He₄⁷⁺ as a regular tetrahedron: a two-sided bound from Temple's inequality, with the next level bounded by Sturmians

An electron moves around these fixed nuclei, with positions (x, y, z) in bohr:
  1: charge 2 at (0.35, 0, 0.247)
  2: charge 2 at (0, 0.35, −0.247)
  3: charge 2 at (0, −0.35, −0.247)
  4: charge 2 at (−0.35, 0, 0.247)
E is the ground-state energy. In atomic units, without the constant repulsion between the nuclei, H = −∇²/2 + V, where V is the sum over the nuclei of −(charge)/(distance from the nucleus). Write Δ for ∇².
A variational calculation with many Gaussians gives E ≈ −11.935 (computed). It guides the search, but the proof does not rely on it. The task is to bound E from both sides, without a basis set. Proved bounds are rounded outwards at each step, and the window comes from the printed bounds.

Let E₁ be the next level among states that are even in x and y, as the lowest one is. On these states (H − E)(H − E₁) ≥ 0, as no level lies between. For a trial state with mean ⟨H⟩ < E₁ and variance σ² = ⟨H²⟩ − ⟨H⟩², that gives
  ⟨H⟩ − σ²/(E₁ − ⟨H⟩) ≤ E ≤ ⟨H⟩ (Temple's inequality).
E₁ may be replaced by a proved lower bound that is still above ⟨H⟩, but not by a variational estimate, which is too high. So first bound E₁ from below.

Let T = (k² − ∇²)/2. By the Birman–Schwinger principle, H has as many levels below −k²/2 as −kT⁻¹V has eigenvalues above k. For one nucleus of charge Z, that operator's eigenvalues are Z/n, and its eigenfunctions are the Sturmians of shell n, which are hydrogen-like orbitals that all have the exponent k. Keep the shells n ≤ N on each nucleus, and raise its other eigenvalues to Z/(N + 1). In the inner product ⟨f|T|g⟩, that gives
  −kT⁻¹V ≤ C + F,
where the number C is the sum of Z/(N + 1) over the nuclei, and F is the sum of Z(1/n − 1/(N + 1)) times the projection on each shell that is kept. F has finite rank, so its eigenvalues are those of a small matrix of the Sturmians' overlaps. These are polynomials times exponentials, such as (1 + kR) exp(−kR) for two 1s Sturmians a distance R apart. If C plus F's second largest eigenvalue on these states is at most k, then E₁ ≥ −k²/2. Here are the smallest such k, rounded up, as shells are added:
  N | size of the matrix | C | k | F's two largest eigenvalues | −k²/2, rounded down
  1 | 2 | 4.000 | 4.86 | 1.441, 0.853 | −11.9
  2 | 8 | 2.667 | 3.95 | 2.760, 1.274 | −7.9
  3 | 20 | 2.000 | 3.8 | 3.482, 1.794 | −7.3
At k = 3.8, the condition was verified in interval arithmetic, which proves E₁ ≥ −7.3.

Terms that are alike share a coefficient, and are written as sums:
  Σ is over all the nuclei
  Σ_K is over the pairs (1, 2), (1, 3), (1, 4), (2, 3), (2, 4) and (3, 4), 0.70 apart
Inside a sum, a is the electron's distance from the first nucleus and b from the second. So |∇a| = 1 and Δa = 2/a, and c = ∇a·∇b is the cosine of the angle between the directions to the two nuclei. Also r² = x² + y² + z².

Now take ψ = P, with P a combination of Slater-like functions, so that Hψ = VP − ΔP/2. The variance is the mean square of Hψ/ψ − ⟨H⟩, the deviation of the local energy. The tables of regions show where that is large, but do not steer the search. Each round scans a fixed list of functions, with exponents and constants sized from the variational calculation, skipping any that are nearly combinations of those in use. Of the candidates that do not raise ⟨H⟩ too far, it keeps the one that gives the least σ². The others shown are sampled afterwards, favouring a low σ² or ⟨H⟩ but leaving out near-ties with the one kept. These rounds are only computed, and the last state is then treated rigorously.

Using the computed E, draw an exponent at random near 0.9√(−2E), and round it. Start with equal orbitals on all the nuclei, P = Σ(exp(−4.4a)).
Then ⟨H⟩ ≈ −11.3 and σ² ≈ 47. Temple's correction is about 47/4.0 ≈ 12.

Round 1. The variance comes from these regions:
  region | probability | share of σ² | mean deviation there
  within 0.2 of a nucleus | 21% | 86% | 8
  elsewhere | 79% | 14% | −2.0
Some of the candidates have these Laplacians:
  f = Σ_K(exp(−0.88a − 3.52b) + exp(−3.52a − 0.88b)), Δf = Σ_K((−1.76/a − 7.04/b + 0.7744(17 + 8c)) exp(−0.88a − 3.52b) + (−7.04/a − 1.76/b + 0.7744(17 + 8c)) exp(−3.52a − 0.88b)).
  f = Σ_K(exp(−2.2a − 2.2b)), Δf = Σ_K((−4.4/a − 4.4/b + 9.68(1 + c)) exp(−2.2a − 2.2b)).
  f = Σ(a² exp(−4.4a)), Δf = Σ((6 − 26.4a + 19.36a²) exp(−4.4a)).
  f = Σ(a exp(−6a)), Δf = Σ((2/a − 24 + 36a) exp(−6a)).
With the coefficients that minimize σ² for each of the 39 candidates, the results include:
  function | its coefficient | ⟨H⟩ | σ²
  Σ_K(exp(−0.88a − 3.52b) + exp(−3.52a − 0.88b)) | −1.3 | −11.928 | 0.273
  Σ_K(exp(−2.2a − 2.2b)) | 11 | −11.928 | 0.169
  Σ(a² exp(−4.4a)) | 4.7 | −10.918 | 8.69
  Σ(a exp(−6a)) | 2.7 | −11.672 | 6.54
Keep Σ_K(exp(−2.2a − 2.2b)). Rounded, P = Σ(exp(−4.4a)) + 10 Σ_K(exp(−2.2a − 2.2b)).
Then ⟨H⟩ ≈ −11.929 and σ² ≈ 0.17. Temple's correction is about 0.17/4.6 ≈ 0.037.

Round 2. The variance comes from these regions:
  region | probability | share of σ² | mean deviation there
  within 0.2 of a nucleus | 15% | 54% | 0.3
  elsewhere | 85% | 46% | −0.05
Some of the candidates have these Laplacians:
  f = Σ(a² exp(−15a)), Δf = Σ((6 − 90a + 225a²) exp(−15a)).
  f = Σ_K(exp(−2.2a − 2.2b)/(a + b)), Δf = Σ_K((−4.4/(a(a + b)) − 4.4/(b(a + b)) + 9.68(1 + c)/(a + b) − 2/(a(a + b)²) − 2/(b(a + b)²) + 8.8(1 + c)/(a + b)² + 4(1 + c)/(a + b)³) exp(−2.2a − 2.2b)).
  f = Σ_K(exp(−2.2a − 4.4b) + exp(−4.4a − 2.2b)), Δf = Σ_K((−4.4/a − 8.8/b + 4.84(5 + 4c)) exp(−2.2a − 4.4b) + (−8.8/a − 4.4/b + 4.84(5 + 4c)) exp(−4.4a − 2.2b)).
  f = exp(−6√(0.5 + r²)), Δf = (36r²/(0.5 + r²) + 6r²/((0.5 + r²)√(0.5 + r²)) − 18/√(0.5 + r²)) exp(−6√(0.5 + r²)).
  f = Σ_K((a² − b²) exp(−15a) + (b² − a²) exp(−15b)), Δf = Σ_K((−90a + 30b²/a + 225a² − 225b² + 60bc) exp(−15a) + (30a²/b − 90b − 225a² + 60ac + 225b²) exp(−15b)).
With the coefficients that minimize σ² for each of the 37 candidates, the results include:
  function | its coefficient | ⟨H⟩ | σ²
  Σ(a² exp(−15a)) | 10 | −11.9284 | 0.162
  Σ_K(exp(−2.2a − 2.2b)/(a + b)) | −0.84 | −11.9344 | 0.0137
  Σ_K(exp(−2.2a − 4.4b) + exp(−4.4a − 2.2b)) | −0.87 | −11.9341 | 0.0147
  exp(−6√(0.5 + r²)) | 53 | −11.9265 | 0.150
  Σ_K((a² − b²) exp(−15a) + (b² − a²) exp(−15b)) | 0.056 | −11.9292 | 0.155
Keep Σ_K(exp(−2.2a − 2.2b)/(a + b)). Rounded, P = Σ(exp(−4.4a)) + 7.5 Σ_K(exp(−2.2a − 2.2b)) − 0.84 Σ_K(exp(−2.2a − 2.2b)/(a + b)).
Then ⟨H⟩ ≈ −11.9344 and σ² ≈ 0.014. Temple's correction is about 0.014/4.6 ≈ 0.0030.
One more round finds a smaller σ², but it is below the search's preset floor on σ², so that state is not kept, and the search stops.

For the last state kept, integration with interval arithmetic on boxes, with separate bounds at the nuclei and far away, gives −11.93462 ≤ ⟨H⟩ ≤ −11.93414 and σ² ≤ 0.0138. Temple's correction is at most 0.0138/4.63 ≤ 0.00299, which proves −11.93761 ≤ E ≤ −11.93414, a window of 0.0035.